A particle in a dodecomino

· · · A ·
B C D E ·
F G H I J
K L · · ·

A to L are unit squares. Bound the lowest eigenvalue λ of the continuum −∇² in the lettered region, with ψ = 0 on its walls. Is the five-point finite-difference eigenvalue a bound here?

Bounds are rounded outwards (lower ones down, upper ones up). Gaps and percentages come from the printed bounds.

Enlarging the region lowers λ, so the enclosing 5×4 box gives λ ≥ π²(1/25 + 1/16) ≥ 1.011. Rounding it into a disc of the same area 12 also lowers it (Faber–Krahn), so λ ≥ 2.4048²π/12 ≥ 1.514. Along a wall-to-wall chord of length ℓ, the kinetic energy is at least π²/ℓ² per unit probability. Summed over the axis-parallel chords through a point, 1/ℓ² is 1/25 + 1/9 = 34/225 in F, G and I; 1/16 + 1/9 = 25/144 in B, C and E; 1/25 + 1/4 = 29/100 in H; 1/16 + 1/4 = 5/16 in D; 1/9 + 1/4 = 13/36 in K and L; 1/25 + 1 = 26/25 in J; and no less in A. So λ ≥ 34π²/225 ≥ 1.491.

The inscribed 4×2 rectangle BCDEFGHI gives λ ≤ 5π²/16 ≤ 3.085. A better trial state mixes the normalized ground states of two rectangles, each extended by zero: u₁ on BCDEFGHI (4×2, level 3.085) and u₂ on BCFGKL (2×3, level 3.565). Where they overlap, (∫uᵢuⱼ, ∫∇uᵢ·∇uⱼ) is (0.486, 0.834) for u₁u₂. These are rounded to the safe side, and ψ = 5u₁ + 3u₂ has ∫ψ² ≥ 48.58 and ∫|∇ψ|² ≤ 134.23, so λ ≤ 2.764.

Hersch's method gives each shared edge its own number p, and adds p∫ψ² over that edge to the energy on one side and −p∫ψ² on the other, which changes nothing in total. Each square then separates into intervals with these Robin coefficients at their ends (∞ at walls), and λ is at least the lowest square's level. The table gives each interval's two coefficients and its ground state, with rounded constants and coordinates measured within the square, and adds up the exact levels, each rounded down.

square | x ends: ground state | y ends: ground state | level ≥
A | (∞, ∞): sin(πx) | (−2.75, ∞): sinh(2.73(1−y)) | 9.869 − 7.435 = 2.434
B | (∞, −0.62): sin(1.03x) | (−0.51, ∞): sin(1.15(1−y)) | 1.057 + 1.333 = 2.390
C | (0.62, 0.19): cos(0.850x − 0.63) | (−0.37, ∞): sin(1.29(1−y)) | 0.722 + 1.668 = 2.390
D | (−0.19, 0.58): cos(0.497x + 0.37) | (−0.15, ∞): sin(1.47(1−y)) | 0.247 + 2.158 = 2.405
E | (−0.58, ∞): sin(1.08(1−x)) | (−0.08, 2.75): sin(1.11(1−y) + 0.38) | 1.159 + 1.241 = 2.400
F | (∞, −0.51): sin(1.15x) | (0.65, 0.51): cos(1.03y − 0.56) | 1.333 + 1.052 = 2.385
G | (0.51, 0.66): cos(1.03x − 0.46) | (1.29, 0.37): cos(1.15y − 0.84) | 1.060 + 1.327 = 2.387
H | (−0.66, 0.83): sinh(0.598(1−x) + 0.91) | (∞, 0.15): sin(1.66y) | −0.358 + 2.758 = 2.400
I | (−0.83, 2.75): sinh(0.471(1−x) + 0.17) | (∞, 0.08): sin(1.62y) | −0.223 + 2.624 = 2.401
J | (−2.75, ∞): sinh(2.73(1−x)) | (∞, ∞): sin(πy) | −7.435 + 9.869 = 2.434
K | (∞, −0.47): sin(1.20x) | (∞, −0.65): sin(0.990y) | 1.431 + 0.979 = 2.410
L | (0.47, ∞): sin(1.82(1−x)) | (∞, −1.29): sinh(0.960y) | 3.323 − 0.923 = 2.400

Hence λ ≥ 2.385, set by F. Subdividing tightens this. Each row below uses the optimal p on its grid for the lower bound, and Rayleigh–Ritz with piecewise biquadratic functions for the upper one. Graded parts grow as 1:3:5:… from both ends.

parts per side | numbers p | functions | lower | upper | gap/upper | time
1 | 15 | 31 | 2.394 | 2.549 | 6.1% | 9 ms
2 equal | 78 | 157 | 2.453 | 2.528 | 3.0% | 20 ms
4 equal | 348 | 697 | 2.487 | 2.522 | 1.4% | 50 ms
8 equal | 1464 | 2929 | 2.504 | 2.520 | 0.63% | 0.2 s
8 graded | 1464 | 2929 | 2.5102 | 2.5182 | 0.32% | 0.2 s
16 graded | 6000 | 12001 | 2.5157 | 2.5180 | 0.091% | 1.2 s

The certificate's 2.385 closes 87% of the gap between Faber–Krahn's 1.514 and the upper bound 2.5180.

On a box, the five-point Laplacian always underestimates λ. On this region it gives, in floating point:

spacing | inner points | eigenvalue | verdict
1/2 | 31 | 2.5272 | too high
1/3 | 82 | 2.5370 | too high
1/4 | 157 | 2.5360 | too high
1/6 | 379 | 2.5316 | too high
1/8 | 697 | 2.5285 | too high
1/12 | 1621 | 2.5248 | too high
1/16 | 2929 | 2.5229 | too high
1/24 | 6697 | 2.5210 | too high

So it is not a lower bound here.